Density-matrix bounds for sulfur difluoride (SF₂) as its S–F bonds stretch, (4e, 4o)

The model geometry is C2v, with these bond lengths in Å: each S–F 1.61. Angle: F1–S–F2 99°. From there S–F1 and S–F2 are set to r = 1.4, 1.61, 1.9, 2.3, 2.7 and 3.2 Å, the pieces moving rigidly. At each point H is the Coulomb Hamiltonian of 4 electrons in the 4 natural orbitals of a ¹A₁ CASSCF/cc-pVDZ solution, with 15 inner orbitals (7 a₁, 1 a₂, 3 b₁, 4 b₂) kept full. This finite model is defined by its integrals in double precision, and its lower bounds say nothing about the continuum.

Orbitals at 1.61 Å (C2v labels; main atomic weights):
1 (a₁): σ(S–F); F 2p 66%, S 3p 31%
2 (b₂): σ(S–F); F 2p 76%, S 3p 20%
3 (a₁): σ*(S–F); S 3p 48%, F 2p 26%, non-valence 11%
4 (b₂): σ*(S–F); S 3p 55%, F 2p 19%, non-valence 21%

E(r) is H's lowest singlet eigenvalue, in millihartree (mEh) from −596.332 hartree. The correlation energy will mean its depth below the restricted Hartree–Fock solution of H that is reached from Φ, the closed-shell determinant of these orbitals with most weight in that state. How do the lower bounds hold up along this path, and do MP2 or coupled cluster fall below them?

Energy bounds are rounded outwards (lower ones down, upper ones up), and MP2, CCSD and CCSD(T) energies towards E. The bounds' gaps, and the percentages that follow, come from the printed numbers, and are rounded up where marked ≤.

⟨H⟩ is linear in the one- and two-electron density matrices (the moments), so its minimum under conditions that every state obeys is a lower bound, here certified in interval arithmetic. The minimizing moments are called the optimum. With annihilators a, occupations n = a†a and their total N, ⟨B†B⟩ ≥ 0 for any linear combination B of monomials aa (D), a†a† (Q) or a†a (G). For aaa (T1) or a†aa (T2), the three-electron terms cancel in ⟨B†B + BB†⟩ ≥ 0. The moments are spin-invariant, and obey the sum rules ⟨X(N − 4)⟩ = ⟨XS_z⟩ = 0 for X = 1 or a†a.

Full CI gives the trial state Ψ (¹A₁), which is numerically exact, so the gaps below are the lower bounds' own slack.
r | natural occupations | weight of Φ | correlation energy | E ≤
1.4 Å | 1.99 1.99 0.01 0.01 | 0.99 | 34.2 | 50.859
1.61 Å | 1.97 1.97 0.03 0.03 | 0.97 | 52.0 | −52.313
1.9 Å | 1.90 1.90 0.11 0.09 | 0.90 | 97.1 | −17.516
2.3 Å | 1.66 1.64 0.36 0.33 | 0.68 | 205 | 55.852
2.7 Å | 1.36 1.33 0.67 0.64 | 0.43 | 330 | 86.454
3.2 Å | 1.14 1.12 0.88 0.86 | 0.27 | 449 | 94.272

Lower bounds, with each gap as a share of the correlation energy:
r | DQ | DQG | DQG+T1 | DQG+T1+T2
1.4 Å | 40.02 (32%) | 50.779 (0.23%) | 50.857 (≤ 0.0059%) | 50.858 (≤ 0.0030%)
1.61 Å | −71.37 (37%) | −52.546 (0.45%) | −52.322 (0.017%) | −52.314 (≤ 0.0020%)
1.9 Å | −57.7 (41%) | −18.460 (0.97%) | −17.645 (0.13%) | −17.518 (≤ 0.0021%)
2.3 Å | −37.3 (45%) | 52.36 (1.7%) | 55.217 (0.31%) | 55.785 (0.033%)
2.7 Å | −78.8 (50%) | 82.18 (1.3%) | 86.059 (0.12%) | 86.407 (0.014%)
3.2 Å | −115 (47%) | 93.004 (0.28%) | 94.232 (0.0089%) | 94.260 (0.0027%)
mean seconds | 0.01 | 0.02 | 0.02 | 0.04

Next is the DQG optimum, uncertified. An eigenvalue is the least value of a condition's mean square over B with coefficients of norm 1 (– if above −10⁻⁵).
r | DQG gap | largest difference from Ψ's occupations | T1 eigenvalue | T2 eigenvalue | gap closed by T1
1.4 Å | 0.080 | 0.0001 | −0.00010 | −0.00017 | 98%
1.61 Å | 0.233 | 0.0007 | −0.00059 | −0.0010 | 96%
1.9 Å | 0.944 | 0.0039 | −0.0045 | −0.0077 | 86%
2.3 Å | 3.492 | 0.013 | −0.032 | −0.053 | 82%
2.7 Å | 4.274 | 0.021 | −0.056 | −0.095 | 91%
3.2 Å | 1.268 | 0.033 | −0.073 | −0.12 | 97%

At 1.61 Å, Ψ has the leading weights |2200⟩ 0.971, |1111⟩ 0.014, |0220⟩ 0.0053 (digits are occupations of that point's natural orbitals, in order). The DQG optimum violates T1, for example on orbitals 1, 2 [σ(S–F)] and 3 [σ*(S–F)]. Take B₁ = a₃↑a₂↓a₂↑ and B₂ = a₃↑a₁↓a₁↑ (braces are anticommutators).
rounded mean of | Ψ | DQG
{B₁†, B₁} = n₂↑n₂↓n₃↑ + (1−n₂↑)(1−n₂↓)(1−n₃↑) = 1 − n₂↑ − n₂↓ − n₃↑ + n₂↑n₂↓ + n₂↑n₃↑ + n₂↓n₃↑ | 0.00872 | 0.01088
{B₂†, B₂} = n₁↑n₁↓n₃↑ + (1−n₁↑)(1−n₁↓)(1−n₃↑) | 0.00653 | 0.00625
{B₁†, B₂} = [n₃↑ + (1−n₃↑)]a†₂↑a†₂↓a₁↓a₁↑ = a†₂↑a†₂↓a₁↓a₁↑ | 0.00752 | 0.00856
In the last column the cross term's size exceeds the Cauchy–Schwarz limit √(0.01088×0.00625) = 0.00825. For B = 2B₁ − 3B₂, ⟨B†B + BB†⟩ = 4×0.01088 + 9×0.00625 − 12×0.00856 = −0.00295, against 0.00341 in Ψ. Alone, this 2×2 block gives E ≥ −52.462, closing 36% of the gap.

At 2.7 Å, where the DQG gap is largest in mEh, Ψ has the leading weights |2200⟩ 0.434, |1111⟩ 0.215, |2020⟩ 0.132. The DQG optimum violates T1, for example on orbitals 1, 2 [σ(S–F)] and 4 [σ*(S–F)]. Take B₁ = a₄↑a₂↓a₂↑ and B₂ = a₄↑a₁↓a₁↑.
rounded mean of | Ψ | DQG
{B₁†, B₁} = n₂↑n₂↓n₄↑ + (1−n₂↑)(1−n₂↓)(1−n₄↑) = 1 − n₂↑ − n₂↓ − n₄↑ + n₂↑n₂↓ + n₂↑n₄↑ + n₂↓n₄↑ | 0.249 | 0.223
{B₂†, B₂} = n₁↑n₁↓n₄↑ + (1−n₁↑)(1−n₁↓)(1−n₄↑) | 0.016 | 0.000
{B₁†, B₂} = [n₄↑ + (1−n₄↑)]a†₂↑a†₂↓a₁↓a₁↑ = a†₂↑a†₂↓a₁↓a₁↑ | 0.063 | 0.101
In the last column B₂ has a mean square of about zero, which by Cauchy–Schwarz leaves no room for such a cross term. For B = B₁ − 2B₂, ⟨B†B + BB†⟩ = 0.223 + 4×0.000 − 4×0.101 = −0.181, against 0.061 in Ψ. Alone, this 2×2 block gives E ≥ 83.74, closing 36% of the gap.

At 3.2 Å, Ψ has the leading weights |2200⟩ 0.269, |1111⟩ 0.244, |2020⟩ 0.179. The DQG optimum violates T1, for example on orbitals 1, 2 [σ(S–F)] and 4 [σ*(S–F)]. Take B₁ = a₄↑a₂↓a₂↑ and B₂ = a₄↑a₁↓a₁↑.
rounded mean of | Ψ | DQG
{B₁†, B₁} = n₂↑n₂↓n₄↑ + (1−n₂↑)(1−n₂↓)(1−n₄↑) = 1 − n₂↑ − n₂↓ − n₄↑ + n₂↑n₂↓ + n₂↑n₄↑ + n₂↓n₄↑ | 0.349 | 0.245
{B₂†, B₂} = n₁↑n₁↓n₄↑ + (1−n₁↑)(1−n₁↓)(1−n₄↑) | 0.001 | 0.000
{B₁†, B₂} = [n₄↑ + (1−n₄↑)]a†₂↑a†₂↓a₁↓a₁↑ = a†₂↑a†₂↓a₁↓a₁↑ | 0.018 | 0.120
In the last column B₂ has a mean square of about zero, which by Cauchy–Schwarz leaves no room for such a cross term. For B = B₁ − 2B₂, ⟨B†B + BB†⟩ = 0.245 + 4×0.000 − 4×0.120 = −0.235, against 0.281 in Ψ. Alone, this 2×2 block gives E ≥ 93.505, closing 40% of the gap.

MP2, CCSD (iterated from the CISD amplitudes) and CCSD(T) are floating-point values for the same H, on the restricted Hartree–Fock solution that Φ relaxes to. A value below a lower bound is marked with the first rung that shows it. A – means that the method was not run, the reference being too poor, or did not converge. A ? means that the printed bounds do not decide. Unmarked values lie above E.
r | HOMO–LUMO gap (hartree) | MP2 | CCSD | CCSD(T)
1.4 Å | 1.88 | 60.3 | 50.863 | 50.859 ?
1.61 Å | 1.23 | −35.1 | −52.300 | −52.315 < DQG+T1+T2
1.9 Å | 0.72 | 21.4 | −17.549 < DQG+T1+T2 | −17.616 < DQG+T1+T2
2.3 Å | 0.43 | 144.9 | 54.03 < DQG+T1 | 54.05 < DQG+T1
2.7 Å | 0.30 | 215.7 | 70.0 < DQG | 70.8 < DQG
3.2 Å | 0.17 | 230.8 | – | –
CCSD(T) is below this H's exact energy at 1.61 Å, 1.9 Å, 2.3 Å and 2.7 Å, at 2.7 Å by at least 86.407 − 70.8 = 15.607 mEh (4.7% of the correlation energy). CCSD is below this H's exact energy at 1.9 Å, 2.3 Å and 2.7 Å, at 2.7 Å by at least 86.407 − 70.0 = 16.407 mEh (5.0% of the correlation energy).

One point's lower bound and another's upper bound enclose E(3.2 Å) − E(1.61 Å), which the trial energies put at 146.585.
conditions | at least | at most | width over that
DQG | 93.004 − (−52.313) = 145.317 | 94.272 − (−52.546) = 146.818 | 1.0%
DQG+T1 | 94.232 − (−52.313) = 146.545 | 94.272 − (−52.322) = 146.594 | 0.033%
DQG+T1+T2 | 94.260 − (−52.313) = 146.573 | 94.272 − (−52.314) = 146.586 | 0.0089%
DQG proves that 1.61 Å is the lowest of these points in this orbital space, whereas DQ cannot rule out 1.9 Å, 2.7 Å or 3.2 Å.